Temple's inequality for a three-term power-law potential in three dimensions

(a) A particle in three dimensions has H = −∇² + V with V = 2r³ − r/2 − 4/r (ħ²/2m = 1). E₀ is its lowest energy. Enclose E₀ from the mean and variance of H in simple states, with a proved bound on the next level.
(b) As in (a), with V = 2r³ − 9r − 4/r.

Bounds are rounded outwards (lower ones down, upper ones up), ρ is rounded down, and energy variances are rounded up. Gaps and percentages come from the rounded numbers as printed.

(a) The ground state has no node, so work among radial states. Here ∇²ψ = ψ″ + 2ψ′/r, with weight r².

Let E₁ be the next level in this sector. The Coulomb potential V₀ = −8/r has levels eₙ = −16/(n + 1)². Since
  r(V − V₀ − 16/3) = 2r⁴ − r²/2 − 16r/3 + 4 = (r − 1)²(2r² + 4r + 4/3) + (25/6)(r − 4/5)² ≥ 0
min–max gives E₁ ≥ −4 + 16/3 = 4/3.

If E₁ ≥ ρ, then (H − E₀)(H − ρ) ≥ 0, so a state of mean energy η < ρ and variance σ² gives Temple's bounds η − σ²/(ρ − η) ≤ E₀ ≤ η. Take ρ = 4/3.

For ψ = φ = e^(−5r/2), (H + 25/4)ψ = (2r³ − r/2 + 1/r)φ. Averaging over the normalized φ², ⟨rⁿ⁺¹⟩/⟨rⁿ⟩ = (n + 3)/5, so ⟨1/r²⟩ = 25/2, ⟨1/r⟩ = 5/2, ⟨r⟩ = 3/5, ⟨r²⟩ = 12/25, ⟨r³⟩ = 12/25, ⟨r⁴⟩ = 72/125 and ⟨r⁶⟩ = 4032/3125. Then
  (ψ, (H + 25/4)ψ) = ⟨2r³ − r/2 + 1/r⟩ = 24/25 − 3/10 + 5/2 = 79/25
  ‖(H + 25/4)ψ‖² = ⟨4r⁶ − 2r⁴ + 17r²/4 − 1 + 1/r²⟩ = 16128/3125 − 144/125 + 51/25 − 1 + 25/2 = 109681/6250
so η = −25/4 + 79/25 = −309/100 and σ² = 109681/6250 − (79/25)² < 7.57. Thus E₀ ≥ −309/100 − 7.57/(4/3 + 309/100) > −4.81.

For ψ = (1 + r)φ with φ = e^(−3r), (H + 3)ψ = (2r⁴ + 2r³ − r²/2 − 13r/2 + 2)φ. Averaging over the normalized φ², ⟨rⁿ⁺¹⟩/⟨rⁿ⟩ = (n + 3)/6, so ⟨r⟩ = 1/2, ⟨r²⟩ = 1/3, ⟨r³⟩ = 5/18, ⟨r⁴⟩ = 5/18, ⟨r⁵⟩ = 35/108, ⟨r⁶⟩ = 35/81, ⟨r⁷⟩ = 35/54 and ⟨r⁸⟩ = 175/162. Then
  ‖ψ‖² = ⟨r² + 2r + 1⟩ = 1/3 + 1 + 1 = 7/3
  (ψ, (H + 3)ψ) = ⟨2r⁵ + 4r⁴ + 3r³/2 − 7r² − 9r/2 + 2⟩ = 35/54 + 10/9 + 5/12 − 7/3 − 9/4 + 2 = −11/27
  ‖(H + 3)ψ‖² = ⟨4r⁸ + 8r⁷ + 2r⁶ − 28r⁵ − 71r⁴/4 + 29r³/2 + 161r²/4 − 26r + 4⟩ = 350/81 + 140/27 + 70/81 − 245/27 − 355/72 + 145/36 + 161/12 − 13 + 4 = 1039/216
so η = −3 + (−11/27)/(7/3) = −200/63 and σ² = (1039/216)/(7/3) − (11/63)² < 2.04. Thus E₀ ≥ −200/63 − 2.04/(4/3 + 200/63) > −3.63.

So −3.63 ≤ E₀ ≤ −3.17, a gap of 8.0% of the kinetic energy (5.76). Numerically (uncertified) E₀ ≈ −3.282. On the same scale the lower bounds −4.81 and −3.63 miss it by 27% and 6.0%, and the upper bounds −3.09 and −3.17 by 3.3% and 1.9%. With the numerical E₁ ≈ 6.008 for ρ, the last state would give about −3.397 (uncertified).

(b) The isotonic potential V₀ = 121r²/36 − 35/(144r²) has levels eₙ = (11/6)(4n + 13/6). Since
  r²(V − V₀ + 41351/2304) = 2r⁵ − 121r⁴/36 − 9r³ + 41351r²/2304 − 4r + 35/144 = (r − 1/8)²[2r(r − 2)² + (185/36)(r − 5111/2960)² + 133093/568320] + 253r/6144 ≥ 0
min–max gives E₁ ≥ 407/36 − 41351/2304 = −5101/768.

Take ρ = −20/3.

For ψ = φ = e^(−2r), (H + 4)ψ = (2r³ − 9r)φ. Averaging over the normalized φ², ⟨rⁿ⁺¹⟩/⟨rⁿ⟩ = (n + 3)/4, so ⟨r⟩ = 3/4, ⟨r²⟩ = 3/4, ⟨r³⟩ = 15/16, ⟨r⁴⟩ = 45/32 and ⟨r⁶⟩ = 315/64. Then
  (ψ, (H + 4)ψ) = ⟨2r³ − 9r⟩ = 15/8 − 27/4 = −39/8
  ‖(H + 4)ψ‖² = ⟨4r⁶ − 36r⁴ + 81r²⟩ = 315/16 − 405/8 + 243/4 = 477/16
so η = −4 − 39/8 = −71/8 and σ² = 477/16 − (39/8)² = 387/64. Thus E₀ ≥ −71/8 − (387/64)/(−20/3 + 71/8) = −1231/106 > −11.62.

For ψ = (1 + r + 2r²)φ with φ = e^(−3r), (H + 9)ψ = (4r⁵ + 2r⁴ − 16r³ − 9r² + 19r − 4)φ. Averaging over the normalized φ², ⟨rⁿ⁺¹⟩/⟨rⁿ⟩ = (n + 3)/6, so ⟨r⟩ = 1/2, ⟨r²⟩ = 1/3, ⟨r³⟩ = 5/18, ⟨r⁴⟩ = 5/18, ⟨r⁵⟩ = 35/108, ⟨r⁶⟩ = 35/81, ⟨r⁷⟩ = 35/54, ⟨r⁸⟩ = 175/162, ⟨r⁹⟩ = 1925/972 and ⟨r¹⁰⟩ = 1925/486. Then
  ‖ψ‖² = ⟨4r⁴ + 4r³ + 5r² + 2r + 1⟩ = 10/9 + 10/9 + 5/3 + 1 + 1 = 53/9
  (ψ, (H + 9)ψ) = ⟨8r⁷ + 8r⁶ − 26r⁵ − 32r⁴ + 13r³ + 2r² + 15r − 4⟩ = 140/27 + 280/81 − 455/54 − 80/9 + 65/18 + 2/3 + 15/2 − 4 = −145/162
  ‖(H + 9)ψ‖² = ⟨16r¹⁰ + 16r⁹ − 124r⁸ − 136r⁷ + 372r⁶ + 332r⁵ − 543r⁴ − 214r³ + 433r² − 152r + 16⟩ = 15400/243 + 7700/243 − 10850/81 − 2380/27 + 4340/27 + 2905/27 − 905/6 − 535/9 + 433/3 − 76 + 16 = 829/54
so η = −9 + (−145/162)/(53/9) = −8731/954 and σ² = (829/54)/(53/9) − (145/954)² < 2.59. Thus E₀ ≥ −8731/954 − 2.59/(−20/3 + 8731/954) > −10.20.

So −10.20 ≤ E₀ ≤ −9.15, a gap of 40% of the kinetic energy (2.64). Numerically (uncertified) E₀ ≈ −9.285. On the same scale the lower bounds −11.62 and −10.20 miss it by 88% and 35%, and the upper bounds −8.87 and −9.15 by 16% and 5.1%. With the numerical E₁ ≈ −3.735 for ρ, the last state would give about −9.630 (uncertified).